Lower bounds from smaller clusters, for a trion on a neutral donor with hole mass 2 and electron masses 10, 10 and 1 in a plane

Five point charges move in a continuous plane, with H = Σ pᵢ²/2mᵢ + Σᵢ<ⱼ qᵢqⱼ/rᵢⱼ and ħ = 1. Particles 1 to 5 have charges +1, −1, −1, +1, −1 and masses ∞, 10, 10, 2, 1. E is the bottom of the spectrum, with identical particles symmetric in space. Labels such as 12 name groups of particles. Bound E by splitting H.

Bounds are rounded outwards (lower ones down, upper ones up). Gaps, and percentages of them, come from the printed numbers.

If H is split into pieces, E is at least the sum of their ground energies. An attraction −g/r with kinetic energy νk²/2, where the momentum k is conjugate to the separation, has the ground energy −2g²/ν. An isolated pair has ν = 1/mᵢ + 1/mⱼ:
attracting pairs | g | ν | energy alone
12, 13 | 1 | 0.1 | −20
15 | 1 | 1 | −2
24, 34 | 1 | 0.6 | −10/3
45 | 1 | 1.5 | −4/3

Drop the repulsions (14, 23, 25, 35) and divide each particle's kinetic energy equally among its attractions. Rounded down, the pairs get ν₁₂ = ν₁₃ = 0.05; ν₁₅ = 0.5; ν₂₄ = ν₃₄ = 0.2166; ν₄₅ = 2/3, so E ≥ −2[2 × 1/0.05 + 1/0.5 + 2 × 1/0.2166 + 1/(2/3)] ≥ −105.468. Better, particle 2 gives all to 12; 3 gives all to 13; 4 gives 0.5 to 24 and 0.5 to 34; 5 gives 0.5 to 15 and 0.5 to 45. Then ν₁₂ = ν₁₃ = 0.1; ν₁₅ = ν₄₅ = 0.5; ν₂₄ = ν₃₄ = 0.25, and E ≥ −2[2 × 1/0.1 + 2 × 1/0.5 + 2 × 1/0.25] = −64.000.

Any combination Σcₙpₙ with cⱼ − cᵢ = 1 (and c₁ = 0) is conjugate to the separation of i and j. A semidefinite program picks
k₁₂ = p₂ + 0.006p₃ + 0.188p₄ + 0.04p₅, ν₁₂ = 0.0972
k₁₃ = 0.006p₂ + p₃ + 0.188p₄ + 0.04p₅, ν₁₃ = 0.0972
k₁₅ = 0.001p₂ + 0.001p₃ + 0.034p₄ + p₅, ν₁₅ = 0.568
k₂₄ = −0.093p₂ + 0.021p₃ + 0.907p₄ + 0.129p₅, ν₂₄ = 0.287
k₃₄ = 0.021p₂ − 0.093p₃ + 0.907p₄ + 0.129p₅, ν₃₄ = 0.287
k₄₅ = −0.004p₂ − 0.004p₃ − 0.174p₄ + 0.826p₅, ν₄₅ = 0.614
To three decimals, Σνk² is 0.1p₂² + 0.1p₃² + 0.498p₄² + 0.997p₅² − 0.001p₄·p₅, and twice the kinetic energy is 0.1p₂² + 0.1p₃² + 0.5p₄² + p₅². Unrounded, the latter minus the former is positive semidefinite. So E ≥ −2[2 × 1/0.0972 + 1/0.568 + 2 × 1/0.287 + 1/0.614] ≥ −61.869.

A triple can also keep part of a repulsion. Each takes a positive part of the kinetic form, which fixes its three ν (rounded here, with their shares of the isolated values; the rest of each is spent in triples that lack that pair). Its energy is at least inf (hφ)/φ for its Hamiltonian h and any φ > 0 (Barta). Here log φ is a polynomial of 255 terms in compactified distances, and Bernstein expansions verify the infimum. With optimized shares:
123: potential −0.74/r₁₂ − 0.74/r₁₃ + 0.91/r₂₃, with ν₁₂ = 0.07022 (70%), ν₁₃ = 0.07022 (70%), ν₂₃ = 0.13254 (66%). Its pair 12 alone would have −15.60, and the triple is above −15.8460.
125 (and likewise 135): potential −0.07/r₁₂ − 0.5/r₁₅ + 0.43/r₂₅, with ν₁₂ = 0.007511 (7.5%), ν₁₅ = 0.374635 (37%), ν₂₅ = 0.353640 (32%). Its pair 15 alone would have −1.335, and the triple is above −1.4334.
124 (and likewise 134): potential −0.19/r₁₂ − 0.6/r₂₄ + 0.5/r₁₄, with ν₁₂ = 0.02174 (22%), ν₂₄ = 0.19408 (32%), ν₁₄ = 0.09420 (19%). Its pair 24 alone would have −3.710, and the triple is above −3.8277.
234: potential −0.13/r₂₄ − 0.13/r₃₄ + 0.09/r₂₃, with ν₂₄ = 0.07587 (13%), ν₃₄ = 0.07587 (13%), ν₂₃ < 0.00001. Its pair 24 alone would have −0.4455, and the triple is above −0.7909.
245 (and likewise 345): potential −0.27/r₂₄ − 0.5/r₄₅ + 0.57/r₂₅, with ν₂₄ = 0.1103 (18%), ν₄₅ = 0.3781 (25%), ν₂₅ = 0.0901 (8.2%). Its pair 24 alone would have −1.322, and the triple is above −1.3471.
No attraction goes to 145. So E ≥ −15.8460 − 2 × 1.4334 − 2 × 3.8277 − 0.7909 − 2 × 1.3471 ≥ −29.854.

From above, 300 correlated Gaussians give E ≤ −25.908, in ball arithmetic. Relative to that energy:
pieces | E ≥ | gap | seconds
pairs, equal shares | −105.468 | 307% | –
pairs, tuned shares | −64.000 | 147% | –
pairs, mixed momenta | −61.869 | 139% | 0.03
triples | −29.854 | 15% | 130
Thus −29.854 ≤ E ≤ −25.908, from the row for triples. Triples close 89% of the gap that pairs leave.

The rest is uncertified. The triples' own trial energies add up to −29.091, so up to about 19% of their gap comes from bounding them, and the rest from the splitting. With the repulsions dropped, the best triples would give about −60.2. In the Gaussian state the repulsion is 5.87 (14), 12.1 (23) and 0.0550 (25, 35), or 50% of the pairs' gap of 35.961. Each triple's mean in that state exceeds its bound. The last column is the loss, relative to |E|, of the best splitting without that triple and its copies.
triple | mean | excess, over all copies | loss without it
123 | −15.2479 | 0.5981 | 51%
125 (×2) | −1.1394 | 0.5880 | 5.6%
124 (×2) | −3.0776 | 1.5002 | 23%
234 | −0.1032 | 0.6877 | 1.8%
245 (×2) | −1.0615 | 0.5712 | 10%

The relaxations' optimal ⟨1/r⟩, beside the Gaussian state's:
pairs | coupling | pairs' optimum | triples' optimum | Gaussians
12, 13 | −1 | 41.2 | 24 | 28.6
14 | +1 | dropped | 3.2 | 5.87
15 | −1 | 7.04 | 2.5 | 0.0275
23 | +1 | dropped | 4.6 | 12.1
24, 34 | −1 | 13.9 | 7.5 | 6.33
25, 35 | +1 | dropped | 0.55 | 0.0275
45 | −1 | 6.51 | 1.9 | 0.0276